Where are the electrons of Fm⁵²⁺?

Fm⁵²⁺ (cadmium-like fermium) has 48 electrons and a fixed nucleus, with H = Σᵢ(−½∇ᵢ² − 100/rᵢ) + W (continuum, nonrelativistic, atomic units), where W sums 1/rᵢⱼ over 1128 pairs. Let n count the electrons within R of the nucleus. Bound ⟨n⟩ in an exact ground state, of energy E, for R = 0.02, 0.067, 0.19 and 0.47 bohr.

Bounds are rounded outwards (lower ones down, upper ones up). The gap and percentages come from the printed numbers.

The Hartree–Fock determinant [Kr] 4d¹⁰ 4f² ³H gives E ≤ −29425. So for any number t, a lower bound L on H + tn gives, in the ground state, t⟨n⟩ ≥ L − E ≥ L + 29425. Smearing the 48 electrons to Gaussians of width s lowers their repulsion, and their difference from a screening charge (charges q shaped like exp(−r²/a²)) has a positive Coulomb energy. Dropping that square gives Onsager's inequality W ≥ Σᵢu(rᵢ) − D, with u(r) = maxₛ[Σq erf(r/√(a² + s²))/r − 1/(√(2π)s)] and D = ΣΣqq′/√(π(a² + a′²)). That leaves independent electrons, whose lowest levels we add up. At t = 0, (q, a) = (1.6, 0.014), (5.5, 0.04), (15.7, 0.097), (25.1, 0.25) gives D ≤ 6300.37 (the unrounded sum of self-energies near 72.9, 302, 1014, 1005 and cross terms near 234, 289, 181, 929, 615, 1658). At a few radii, with one term for each Gaussian and the smeared electron's self-energy last, adding the terms as rounded:

r | best s | u(r) | screened charge 100 − ru
0.01 | 0.010 | 94 + 148 + 181 + 113 − 40 = 496 | 95.0
0.02 | 0.013 | 69 + 137 + 179 + 113 − 31 = 467 | 90.7
0.05 | 0.022 | 31.8 + 96.6 + 164.2 + 111.4 − 18.1 = 385.9 | 80.7
0.1 | 0.035 | 16.0 + 54.6 + 130.3 + 106.6 − 11.4 = 296.1 | 70.4
0.2 | 0.064 | 8.0 + 27.5 + 77.3 + 91.2 − 6.2 = 197.8 | 60.4
0.5 | 0.18 | 3.20 + 11.00 + 31.38 + 49.11 − 2.22 = 92.47 | 53.8

Lower bounds on the filled levels of −½∇² − 100/r + u are 1s² −4519.32, 2s² −882.46, 2p⁶ −861.25, 3s² −298.97, 3p⁶ −288.33, 3d¹⁰ −268.11, 4s² −137.17, 4p⁶ −132.09, 4d¹⁰ −122.68, 4f² −110.57, so E ≥ −23494.90 − 6300.37 ≥ −29796. That gap, 371 or 1.3% of the upper bound's size, gets divided by t, so t can't be small, while a large t distorts the atom.

The term tn is a barrier of radius R for t > 0, which bounds the count from below, and a well for t < 0, which bounds it from above. The screening is refitted each time. The table has the best t tried from a round series, and, if that gives information, a smaller and a larger one.

R | t | L | count
0.02 | 1000 | −27877 | ≥ 1.5
0.02 | 2000 | −26150 | ≥ 1.6
0.02 | 5000 | −22405 | ≥ 1.4
0.02 | −700 | −31261 | ≤ 2.7
0.02 | −1500 | −33074 | ≤ 2.5
0.02 | −3000 | −36987 | ≤ 2.6
0.067 | 200 | −27881 | ≥ 7.7
0.067 | 500 | −25356 | ≥ 8.1
0.067 | 1000 | −22451 | ≥ 6.9
0.067 | −150 | −31360 | ≤ 12.9
0.067 | −300 | −33048 | ≤ 12.1
0.067 | −700 | −38262 | ≤ 12.7
0.19 | 70 | −27867 | ≥ 22.2
0.19 | 150 | −25812 | ≥ 24.0
0.19 | 300 | −23048 | ≥ 21.2
0.19 | −50 | −31244 | ≤ 36.4
0.19 | −100 | −32842 | ≤ 34.2
0.19 | −200 | −36548 | ≤ 35.7
0.47 | 30 | −28392 | ≥ 34.4
0.47 | 70 | −26656 | ≥ 39.5
0.47 | 150 | −24109 | ≥ 35.4
0.47 | −1000 | −77706 | ≤ 48.3 (no information)

For the barrier of height 500 and radius 0.067, (q, a) = (1.6, 0.015), (3.8, 0.041), (17.5, 0.11), (25, 0.27) gives D ≤ 5576.39 and, per electron, the lower bounds 1s² −4078.40, 2s² −664.84, 2p⁶ −578.41, 3s² −256.86, 3d¹⁰ −251.24, 3p⁶ −240.60, 4s² −124.57, 4p⁶ −118.92, 4d¹⁰ −116.03, 4f² −114.74, so H + tn ≥ −19779.10 − 5576.39 ≥ −25356. Hence ⟨n⟩ ≥ (−25356 + 29425)/500 ≥ 8.1.

For the well of depth 300 and radius 0.067, (q, a) = (1.6, 0.014), (6.7, 0.04), (14.2, 0.088), (25.3, 0.23) gives D ≤ 6892.46 and, per electron, the lower bounds 1s² −4778.91, 2p⁶ −1073.39, 2s² −1056.81, 3s² −314.95, 3p⁶ −302.42, 3d¹⁰ −297.16, 4s² −141.24, 4p⁶ −135.77, 4d¹⁰ −131.52, 4f² −107.44, so H + tn ≥ −26154.98 − 6892.46 ≥ −33048. Hence ⟨n⟩ ≤ (−33048 + 29425)/(−300) ≤ 12.1.

Taking the best rows, and that the count lies between 0 and 48:

R | subshells with ⟨r⟩ < R | determinant's count | certified count | enclosed charge 100 − ⟨n⟩
0.02 | 1s | 2.0 | 1.6 to 2.5 | 97.5 to 98.4
0.067 | 1s 2s 2p | 9.9 | 8.1 to 12.1 | 87.9 to 91.9
0.19 | 1s 2s 2p 3s 3p 3d | 28.1 | 24.0 to 34.2 | 65.8 to 76.0
0.47 | 1s 2s 2p 3s 3p 3d 4s 4p 4d 4f | 47.1 | 39.5 to 48.0 | 52.0 to 60.5

The intervals span 45%, 40%, 36% and 18% of the determinant's counts. On average at most 8.5 electrons lie beyond 0.47 bohr.